Interstitial ordering on the NbO net, with V₁, V₂, V₃ and V₄

The infinite NbO net consists of the integer points (x, y, z) with one or two odd coordinates, with metric R² = x² + y² + z². Each site has an occupation n = 0 or 1, and H = Σ V nᵢnⱼ, counting each pair once, with couplings labelled by symmetry class. The particles model guest atoms in the octahedral holes of a bcc metal, ignoring any lower symmetry of the host.

class | R² | example | pairs per site
1 | 1 | (1,0,0) to (1,1,0) | 2
2 | 2 | (1,0,0) to (0,1,0) | 4
3 | 3 | (1,1,0) to (0,0,1) | 4
4 | 4 | (0,1,0) to (2,1,0), a site at its midpoint | 2

Bound the least energy per site E₀ at each filling θ from 0 to 1/2, for (V₁, V₂, V₃, V₄) = (4, 4, 1, −3), (5, 4, 5, −1), (3, 2, −3, 3), (4, 1, 1, −1), (6, 2, 1, −1) and (3, 1, 2, 2).

With spatial averages θ = ⟨n⟩ and P = ⟨nᵢnⱼ⟩, the energy per site is E = 2V₁P₁ + 4V₂P₂ + 4V₃P₃ + 2V₄P₄. An inequality that holds in every state of a small cluster can be averaged over all the cluster's symmetry images. That makes it a linear constraint on these moments in any configuration, periodic or not. Below, a, b, c, … are the values on a cluster's sites, in order, and brackets give the classes of their pairs. Coexisting domains of two structures attain the chord between their points (θ, E). Kanamori's method proves a chord to be E₀ by writing E minus the chord as a sum of nonnegative terms.

For (4, 4, 1, −3), E = 8P₁ + 16P₂ + 4P₃ − 6P₄. A search of periodic cells suggests these structures, with moments (θ, P₁, P₂, P₃, P₄):
I: the empty lattice; (0, 0, 0, 0, 0); E = 0
II: particles only at (0,0,1), with periods (2,0,0), (0,2,0), (0,0,2) (6-site cell); (1/6, 0, 0, 0, 1/6); E = −1
III: particles only where x + z ≡ 0 mod 2 (3-site cell); (1/3, 0, 0, 1/3, 1/3); E = −2/3
IV: particles only where y ≡ 0 mod 2 (6-site cell); (1/2, 1/3, 1/6, 0, 1/2); E = 7/3

On the pair a (0,1,0), b (2,1,0) [in class 4], L₁ = ⟨b(1−a)⟩ = θ − P₄ ≥ 0.
Chord I–II is exact, as E + 6θ = 6L₁ + 8P₁ + 16P₂ + 4P₃ ≥ 0.
On the octahedron a (1,0,0), b (0,1,0), c (1,1,0), d (0,0,1), e (1,0,1), f (0,1,1) [ac, ae, bc, bf, de, df in class 1; ab, ad, bd, ce, cf, ef in 2; af, be, cd in 3], the integer N = a+b+c+d+e+f has ⟨N⟩ = 6θ and ⟨N²⟩ = 6θ + 12P₁ + 12P₂ + 6P₃, so (N−1)(N−2) ≥ 0 gives L₂ = 1 − 6θ + 6P₁ + 6P₂ + 3P₃ ≥ 0.
Chord II–III is exact, as E − (2θ − 4/3) = 6L₁ + (4/3)L₂ + 8P₂ ≥ 0.
On (1,0,0), (0,1,0), (0,0,1) [all pairs in class 2], (a+b+c−1)(a+b+c−2) ≥ 0 gives L₃ = 1 − 3θ + 3P₂ ≥ 0.
On the sites of L₂, N = a+b+c+d+e+f has ⟨N⟩ = 6θ and ⟨N²⟩ = 6θ + 12P₁ + 12P₂ + 6P₃, so (N−2)(N−3) ≥ 0 gives L₄ = 1 − 4θ + 2P₁ + 2P₂ + P₃ ≥ 0.
Chord III–IV is exact, as E − (18θ − 20/3) = 6L₁ + (8/3)L₃ + 4L₄ ≥ 0.

So at chemical potential μ the ground state has θ = 1/6 for −6 < μ < 2 and θ = 1/3 for 2 < μ < 18. A linear program at fixed θ also bounds E₀, starting from the range that the one-site moment leaves each term alone (Fréchet's inequalities). The table gives its bound at the θ of II, III and IV as larger clusters are admitted, and the worst gap there, relative to the 19/6 by which IV beats a random arrangement with the same θ, which has E = 11/2.

θ | 1/6 | 1/3 | 1/2 | gap
each term alone (Fréchet) | −1 | −2 | −3 | 168%
plus L on ≤ 3 sites | −1 | −2 | −1/3 | 84%
plus L on ≤ 6 sites | −1 | −2/3 | 7/3 | 0

For (5, 4, 5, −1), E = 10P₁ + 16P₂ + 20P₃ − 2P₄. The candidates are:
I: θ = 0, E = 0
II: θ = 1/6, E = −1/3
V: particles only at (0,1,0), (0,1,1), with periods (2,0,0), (0,2,0), (0,0,2) (6-site cell); (1/3, 1/6, 0, 0, 1/3); E = 1
IV: θ = 1/2, E = 5

Chord I–II is exact, as E + 2θ = 2L₁ + 10P₁ + 16P₂ + 20P₃ ≥ 0.
Chord II–V is exact, as E − (8θ − 5/3) = 2L₁ + (5/3)L₂ + 6P₂ + 15P₃ ≥ 0.
Chord V–IV is exact, as E − (24θ − 7) = 2L₁ + 2L₃ + 5L₄ + 15P₃ ≥ 0.
So θ = 1/6 for −2 < μ < 8 and θ = 1/3 for 8 < μ < 24. At θ = 1/2 the linear program's bound, with Fréchet's inequalities always kept, drops from 5 to 4 without L₃ and 10/3 without L₄. No other single L matters there.

For (3, 2, −3, 3), E = 6P₁ + 8P₂ − 12P₃ + 6P₄. The candidates are:
I: θ = 0, E = 0
III: θ = 1/3, E = −2
VI: vacancies only where x + z ≡ 0 mod 2 (3-site cell); (2/3, 1/3, 1/3, 2/3, 2/3); E = 2/3

On (0,1,0), (2,1,0), (1,0,1) [ac, bc in 3; ab in 4], (a+b−c)(a+b−c−1) ≥ 0 gives L₅ = θ − 2P₃ + P₄ ≥ 0.
Chord I–III is exact, as E + 6θ = 6L₅ + 6P₁ + 8P₂ ≥ 0.
On (1,0,0), (0,1,0), (1,1,0) [ac, bc in 1; ab in 2], (a+b+c−1)(a+b+c−2) ≥ 0 gives L₆ = 1 − 3θ + 2P₁ + P₂ ≥ 0.
Chord III–VI is exact, as E − (8θ − 14/3) = (5/3)L₃ + 6L₅ + 3L₆ ≥ 0.
So θ = 1/3 for −6 < μ < 8. At θ = 1/3 the linear program's bound drops from −2 to −4 without L₅. No other single L matters there.

For (4, 1, 1, −1), E = 8P₁ + 4P₂ + 4P₃ − 2P₄. The candidates are:
I: θ = 0, E = 0
II: θ = 1/6, E = −1/3
VII: particles only at (1,0,0), (0,0,1), with periods (2,0,0), (0,2,0), (0,0,2) (6-site cell); (1/3, 0, 1/6, 0, 1/3); E = 0
VIII: particles only where x + y + z ≡ 0 mod 2 (6-site cell); (1/2, 0, 1/2, 0, 1/2); E = 1

Chord I–II is exact, as E + 2θ = 2L₁ + 8P₁ + 4P₂ + 4P₃ ≥ 0.
Chord II–VII is exact, as E − (2θ − 2/3) = 2L₁ + (2/3)L₂ + 4P₁ + 2P₃ ≥ 0.
Chord VII–VIII is exact, as E − (6θ − 2) = 2L₁ + 2L₄ + 4P₁ + 2P₃ ≥ 0.
So θ = 1/6 for −2 < μ < 2 and θ = 1/3 for 2 < μ < 6.

For (6, 2, 1, −1), E = 12P₁ + 8P₂ + 4P₃ − 2P₄. The candidates are:
I: θ = 0, E = 0
II: θ = 1/6, E = −1/3
III: θ = 1/3, E = 2/3
VIII: θ = 1/2, E = 3

Chord I–II is exact, as E + 2θ = 2L₁ + 12P₁ + 8P₂ + 4P₃ ≥ 0.
Chord II–III is exact, as E − (6θ − 4/3) = 2L₁ + (4/3)L₂ + 4P₁ ≥ 0.
Chord III–VIII is exact, as E − (14θ − 4) = 2L₁ + 4L₄ + 4P₁ ≥ 0.
So θ = 1/6 for −2 < μ < 6 and θ = 1/3 for 6 < μ < 14. At θ = 1/2 the linear program's bound drops from 3 to 7/3 without L₄. No other single L matters there.

For (3, 1, 2, 2), E = 6P₁ + 4P₂ + 8P₃ + 4P₄. The candidates are:
I: θ = 0, E = 0
IX: particles only at (2,1,0), (2,3,0), (0,0,1), (1,2,2), (3,2,2), (0,0,3), with periods (4,0,0), (0,4,0), (0,0,4) (48-site cell); (1/8, 0, 0, 0, 0); E = 0
X: particles only at (1,2,−2), (0,−1,−1), (2,0,−1), (2,−1,0), (0,1,0), (2,3,0), (0,5,0), (0,0,1), (2,1,1), (0,3,1), (1,−2,2), (2,0,3), (0,1,3), (0,0,5), with periods (4,0,0), (2,4,4), (2,4,−4) (96-site cell); (7/48, 0, 1/96, 0, 0); E = 1/24
XI: particles only where x − 2y − 2z ≡ 0 mod 6 (18-site cell); (1/6, 0, 1/36, 0, 0); E = 1/9
XII: particles only where x + y + z ≡ 0 mod 4 (12-site cell); (1/4, 0, 1/8, 0, 0); E = 1/2
XIII: particles only where x + y + z ≡ 0 mod 3 (9-site cell); (1/3, 0, 1/6, 1/12, 0); E = 4/3
VIII: θ = 1/2, E = 4

Chord I–IX is exact, as E = 6P₁ + 4P₂ + 8P₃ + 4P₄ ≥ 0.
On a (0,−1,−1), b (0,0,−1), c (1,0,−1), d (2,0,−1), e (0,1,−1), f (0,−1,0), g (1,−1,0), k (2,−1,0), l (−1,0,0), m (1,0,0), o (0,1,0), p (1,1,0), r (2,1,0), s (0,−1,1), t (0,0,1), u (1,0,1), v (2,0,1), w (0,1,1), add these lines, whose means follow the arrows:
  4l + a + e + s + w − 2(b + f + o + t) − 4(d + k + r + v) − 6(c + g + m + p + u) → −46θ
  10(cm + gm + mp + mu) + 4(bc + cd + fg + gk + op + pr + tu + uv) → 72P₁
  10(cg + cp + gu + pu) + 4(dm + km + mr + mv) + 3(dk + dr + kv + rv) + 2(bf + bm + bo + fm + ft + mo + mt + ot) → 84P₂
  4(ck + cr + dg + dp + gv + ku + pv + ru) + 3(bg + bp + cf + co + fu + gt + ou + pt) + al + el + ls + lw → 60P₃
  10(cu + gp) + 2(bd + fk + or + tv) → 28P₄
  2(dv + kr) − 4lm → 0, in a further class 4′, with R² = 4
  4(cv + du + gr + kp) + 2(bu + ct + fp + go) − (ao + at + bs + bw + ef + et + fw + os) − 4(cl + gl + lp + lu) → 0, in a further class 5, with R² = 5
  bk + br + df + do + fv + kt + ov + rt − (ap + au + cs + cw + eg + eu + gw + ps) → 0, in a further class 6, with R² = 6
Over 2¹⁸ states the least sum is −6, so L₇ = 3 − 23θ + 36P₁ + 42P₂ + 30P₃ + 14P₄ ≥ 0.
Chord IX–X is not proved: E − (2θ − 6/23) = (2/23)L₇ + (66/23)P₁ + (8/23)P₂ + (124/23)P₃ + (64/23)P₄ ≥ 0 falls 1/92 short, at moments (3/23, 0, 0, 0, 0) for which no structure was found.
On a (−1,0,−1), b (0,0,−1), c (1,0,−1), d (−1,−1,0), e (0,−1,0), f (1,−1,0), g (−1,0,0), k (1,0,0), l (−1,1,0), m (0,1,0), o (1,1,0), p (−1,0,1), r (0,0,1), s (1,0,1), add:
  −(g + k) − 3(a + c + d + f + l + o + p + s) − 4(b + e + m + r) → −42θ
  4(ag + ck + dg + fk + gl + gp + ko + ks) + 3(ab + bc + de + ef + lm + mo + pr + rs) → 56P₁
  3(ad + al + cf + co + dp + fs + lp + os) + 2(be + bg + bk + bm + eg + ek + er + gm + gr + km + kr + mr) → 48P₂
  3(ae + am + bd + bf + bl + bo + ce + cm + dr + ep + es + fr + lr + mp + ms + or) → 48P₃
  3(ap + cs + dl + fo) + 2(ac + df + lo + ps) → 20P₄
  2(br + em) − 4gk → 0, in class 4′
  ar + bp + bs + cr + dm + el + eo + fm − (ak + cg + dk + fg + go + gs + kl + kp) → 0, in class 5
Over 2¹⁴ states the least sum is −6, so L₈ = 3 − 21θ + 28P₁ + 24P₂ + 24P₃ + 10P₄ ≥ 0.
Chord X–XI is not proved: E − ((10/3)θ − 26/55) = (2/165)L₇ + (8/55)L₈ + (82/55)P₁ + (228/55)P₃ + (392/165)P₄ ≥ 0 falls 14/495 short, at moments (9/55, 0, 1/55, 0, 0) for which no structure was found.
On a (1,0,−1), b (1,0,0), c (0,1,0), d (1,1,0), e (2,1,0), f (1,0,1) [ab, bd, bf, cd, de in 1; ad, bc, be, df in 2; ac, ae, cf, ef in 3; af, ce in 4], N = a+b+c+d+e+f has ⟨N⟩ = 6θ and ⟨N²⟩ = 6θ + 10P₁ + 8P₂ + 8P₃ + 4P₄, so (N−1)(N−2) ≥ 0 gives L₉ = 1 − 6θ + 5P₁ + 4P₂ + 4P₃ + 2P₄ ≥ 0.
Chord XI–XII is not proved: E − ((14/3)θ − 11/15) = (4/45)L₈ + (7/15)L₉ + (53/45)P₁ + 4P₃ + (98/45)P₄ ≥ 0 falls 1/15 short, at moments (1/5, 0, 1/20, 0, 0) for which no structure was found.
On the tetrahedron a (1,−1,0), b (1,1,0), c (0,0,1), d (2,0,1) [ac, ad, bc, bd in 3; ab, cd in 4], N = a+b+c+d has ⟨N⟩ = 4θ and ⟨N²⟩ = 4θ + 8P₃ + 4P₄, so (N−1)(N−2) ≥ 0 gives L₁₀ = 1 − 4θ + 4P₃ + 2P₄ ≥ 0.
Chord XII–XIII is exact, as E − (10θ − 2) = L₉ + L₁₀ + P₁ ≥ 0.
On the sites of L₉, N = a+b+c+d+e+f has ⟨N⟩ = 6θ and ⟨N²⟩ = 6θ + 10P₁ + 8P₂ + 8P₃ + 4P₄, so (N−2)(N−3) ≥ 0 gives L₁₁ = 3 − 12θ + 5P₁ + 4P₂ + 4P₃ + 2P₄ ≥ 0.
Chord XIII–VIII is exact, as E − (16θ − 4) = L₁₀ + L₁₁ + P₁ ≥ 0.
So θ = 1/3 for 10 < μ < 16. This leaves out the structures next to an unproved chord. At θ = 1/2 the linear program's bound drops from 4 to 16/5 without L₁₀ and 15/4 without L₁₁. No other single L matters there.

The searches whose results were kept took 2 s.